Weighted clusters for the spin-1/2 XXZ model in a field on the rhombus-decorated Union Jack lattice, J = (1, 1, 1), Δ = 3, h = 2.5

Spins 1/2 sit on the infinite Union Jack lattice with every bond replaced by two paths of two bonds. Its 2D cell has 14 sites (A, B, C1 to C4, D1 to D8), and C1(−1,0) is C1 shifted by (−1,0) cells. Each cell's 24 bonds form three symmetry classes:
class 1, J₁ = 1: A–C1, A–C1(−1,0), A–C2, A–C2(0,1), A–C3, A–C3(0,−1), A–C4, A–C4(1,0) (making a connected net)
class 2, J₂ = 1: A–D1, A–D2(−1,0), A–D3(−1,0), A–D4(−1,−1), A–D5(0,−1), A–D6(0,−1), A–D7, A–D8 (making eight-arm stars)
class 3, J₃ = 1: B–D1, B–D2, B–D3, B–D4, B–D5, B–D6, B–D7, B–D8(1,1) (making eight-arm stars)
H = Σ J (SˣᵢSˣⱼ + SʸᵢSʸⱼ + Δ SᶻᵢSᶻⱼ) − h Σ Sᶻᵢ counts each bond once, with Δ = 3, h = 2.5 and ħ = 1. Bound the ground-state energy per site, e.

Bounds are rounded outwards (lower ones down, upper ones up), and the levels in the term-by-term sum down. Gaps and percentages come from the printed numbers.

Let t₁, t₂, t₃ be the means of ⟨SˣSˣ + SʸSʸ⟩ over each class, z₁, z₂, z₃ those of ⟨SᶻSᶻ⟩ over each class and m(A), m(B), m(C), m(D) those of ⟨Sᶻ⟩ over each letter's sites. Then e = (4/7)t₁ + (4/7)t₂ + (4/7)t₃ + (12/7)z₁ + (12/7)z₂ + (12/7)z₃ − (5/28)m(A) − (5/28)m(B) − (5/7)m(C) − (10/7)m(D). Let each bond take the field 0.15625 |J| from an A site, 0.3125 |J| from a B site, 1.25 |J| from a C site and 1.25 |J| from a D site. One bond splits by its total Sᶻ, with levels −0.75 ± √(0.5² + 0.546875²), 0.046875, 1.453125 in classes 1 and 2; −0.75 ± √(0.5² + 0.46875²), −0.03125, 1.53125 in class 3. Term by term, e ≥ −(8/7) × 1.491 − (4/7) × 1.4354 > −2.5243.

Any state bounds e from above. These repeat a unit along the given cell vectors, perhaps with commuting or disjoint gates on top, so that interval arithmetic can evaluate them on the infinite lattice.
optimized unit | repeated by | e ≤
14 unentangled spins | (1,0) (0,1) | −2.1785
14 spins with 24 commuting gates exp(−iθSᶻSᶻ), one a bond, in local axes | (1,0) (0,1) | −2.2020
two 14-site clusters | (1,0) (0,2) | −2.1937
one 14-site cluster joined by two 4-site gates | (1,0) (0,1) | −2.1984

For Anderson's cluster bound, spread one cell's total couplings, 8 for t₁, 8 for t₂, 8 for t₃, 24 for z₁, 24 for z₂, 24 for z₃, −2.5 for m(A), −2.5 for m(B), −10 for m(C) and −20 for m(D), over the matching terms in a cluster, to make an operator W. Averaged over its symmetry copies, ⟨W⟩ = 14e in the ground state, so e ≥ λ/14 for its lowest eigenvalue λ. The weights can be tuned, and other terms added with weights that cancel over equivalent places, since neither changes that average. These are five of 38 clusters tried with tuned weights, each the best trade-off of bound and simplicity in its size range, except IV, picked as a weaker contrast:
I, a square with three of its 20 neighbours: A, D1, B, D7, C1, C2(0,1), C3
II, a hexagon with three of its 31 neighbours: A, C1, A(1,0), D2, B, D1, C4(1,0), D3, D7
III, a square with eight of its 20 neighbours: A, D1, B, D7, C1, C3, C2(0,1), C4(1,0), D2, D3, D5, D6
IV, C1 with its two neighbours and nine further sites: C1, A, A(1,0), C4(1,0), C1(1,0), C1(−1,0), D3, D7, D5(0,−1), D8(1,0), B, B(0,−1)
V, a class-1 square with eight of its 28 neighbours and two further sites: A, C1, A(1,0), C4(1,0), D1, D2, D3, D7, D4(0,−1), D5(0,−1), D6(0,−1), D8(1,0), B, B(0,−1)

The table has certified lower bounds on e, with the number of free weights in brackets. The gap is from a row's best bound to the best trial state's energy, relative to that energy's magnitude, 2.2020.
cluster | sites | bonds by class | equal weights | tuned weights | added pair terms | added three-site terms | gap | seconds
I | 7 | 3+2+2 | −2.2438 | −2.2438 (11) | −2.2438 (23) | −2.2438 (93) | 1.9% | 0.3
II | 9 | 4+4+4 | −2.2342 | none free | none free | none free | 1.5% | 0.3
III | 12 | 4+2+6 | −2.2340 | −2.2248 (3) | −2.2226 (9) | −2.2225 (40) | 0.93% | 3
IV | 12 | 6+4+4 | −2.2403 | −2.2387 (6) | −2.2387 (8) | −2.2387 (22) | 1.7% | 2
V | 14 | 4+8+8 | −2.2268 | none free | none free | not run | 1.1% | 1
On III, tuned weights close 29% of the gap from −2.2340, added pair terms 6.9% and added three-site terms 0.31%. The 9 sites of II beat the 12 of IV by 0.0045.

Number the sites of III from 1 to 12. Each row's terms share its weight evenly.
for | terms | equal weight | mean in a ground state of that W | tuned weight
t₁ | 1–5, 1–6, 1–7, 1–8 | 8 | −0.045 | 8
t₂ | 1–2, 1–4 | 8 | −0.092 | 8
t₃ | 2–3, 3–4 | 8/3 | −0.040 | 4.8
t₃ | 3–9, 3–10, 3–11, 3–12 | 16/3 | −0.060 | 3.2
z₁ | 1–5, 1–6, 1–7, 1–8 | 24 | −0.238 | 24
z₂ | 1–2, 1–4 | 24 | −0.241 | 24
z₃ | 2–3, 3–4 | 8 | −0.238 | 16
z₃ | 3–9, 3–10, 3–11, 3–12 | 16 | −0.243 | 8
m(A) | 1 | −2.5 | −0.474 | −2.5
m(B) | 3 | −2.5 | −0.482 | −2.5
m(C) | 5, 6, 7, 8 | −10 | 0.498 | −10
m(D) | 2, 4 | −20/3 | 0.490 | −23.6
m(D) | 9, 10, 11, 12 | −40/3 | 0.496 | 3.6
Equal weights let t₃ be −0.060 on 3–9 but −0.040 on the equivalent 2–3. Tuning gives these two terms the weights 0.80 and 2.4, and both means become −0.051 in a mixture of the tuned W's lowest states. For total Sᶻ = 2, 3, 4, 5, 6, W's lowest levels are −31.1336, −31.1396, −31.1460, −21.5249, 0.5000, and no other sector goes below the least of them. With these rounded weights, interval Cholesky factorization proves W ≥ −31.1461, so e ≥ −2.2248.

That optimum still tells apart operators that the lattice makes equivalent. Added terms equalize the set below, the best of up to four tried, using one of the six further free weights.
added terms | mean beforehand | weight
SˣSˣ + SʸSʸ on 2–5, 2–6, 4–7, 4–8 | 0.003 | 19.6
SˣSˣ + SʸSʸ on 5–9, 6–12, 7–11, 8–10 | 0.0001 | −19.6
The 13 earlier weights are now 8, 8, 4.5, 3.5, 24, 24, 14.1, 9.9, −2.5, −2.5, −10, −19.5, −0.5. With this rounding, W ≥ −31.1155, so e ≥ −2.2226, a gain of 0.0022.

The best lower bound is the table's entry for III with added three-site terms, whose certificate isn't printed. So −2.2225 ≤ e ≤ −2.2020, which is 0.0235 to 0.0440 below the unentangled state's −2.1785.
uncertified mean | optimum of cluster III | best trial state | difference × coefficient in e
t₁ | −0.0397 | −0.0205 | 0.0110
t₂ | −0.0615 | −0.0205 | 0.0234
t₃ | −0.0514 | −0.0401 | 0.0065
z₁ | −0.2432 | −0.2466 | −0.0058
z₂ | −0.2435 | −0.2460 | −0.0043
z₃ | −0.2415 | −0.2441 | −0.0045
m(A) | −0.4858 | −0.4932 | 0.0013
m(B) | −0.4839 | −0.4869 | 0.0005
m(C) | 0.4973 | 0.4991 | −0.0013
m(D) | 0.4934 | 0.4979 | −0.0064
The last column adds up to 0.0204, which differs from cluster III's gap of 0.0205 owing to rounding.

Retuning cluster III, without added terms, at other values of h gives these bounds, beside some of its uncertified means:
h | e ≥ | m(A) | m(B) | m(C) | m(D)
1 | −1.6926 | −0.48 | −0.48 | 0.50 | 0.49
1.5 | −1.8699 | −0.48 | −0.48 | 0.50 | 0.49
2 | −2.0473 | −0.48 | −0.48 | 0.50 | 0.49
3 | −2.4023 | −0.48 | −0.48 | 0.50 | 0.49
3.5 | −2.5800 | −0.48 | −0.48 | 0.50 | 0.49
4.5 | −2.9354 | −0.49 | −0.49 | 0.50 | 0.49
Used as a trial state at another h, the original ground state has energy e + (−(1/14)m(A) − (1/14)m(B) − (2/7)m(C) − (4/7)m(D))(h − 2.5), which can't be below that row's bound. Since e ≤ −2.2020, h = 4.5 gives (1/14)m(A) + (1/14)m(B) + (2/7)m(C) + (4/7)m(D) ≤ (−2.9354 + 2.2020)/(−2) ≤ 0.367 and h = 1 gives (1/14)m(A) + (1/14)m(B) + (2/7)m(C) + (4/7)m(D) ≥ (−1.6926 + 2.2020)/1.5 ≥ 0.339.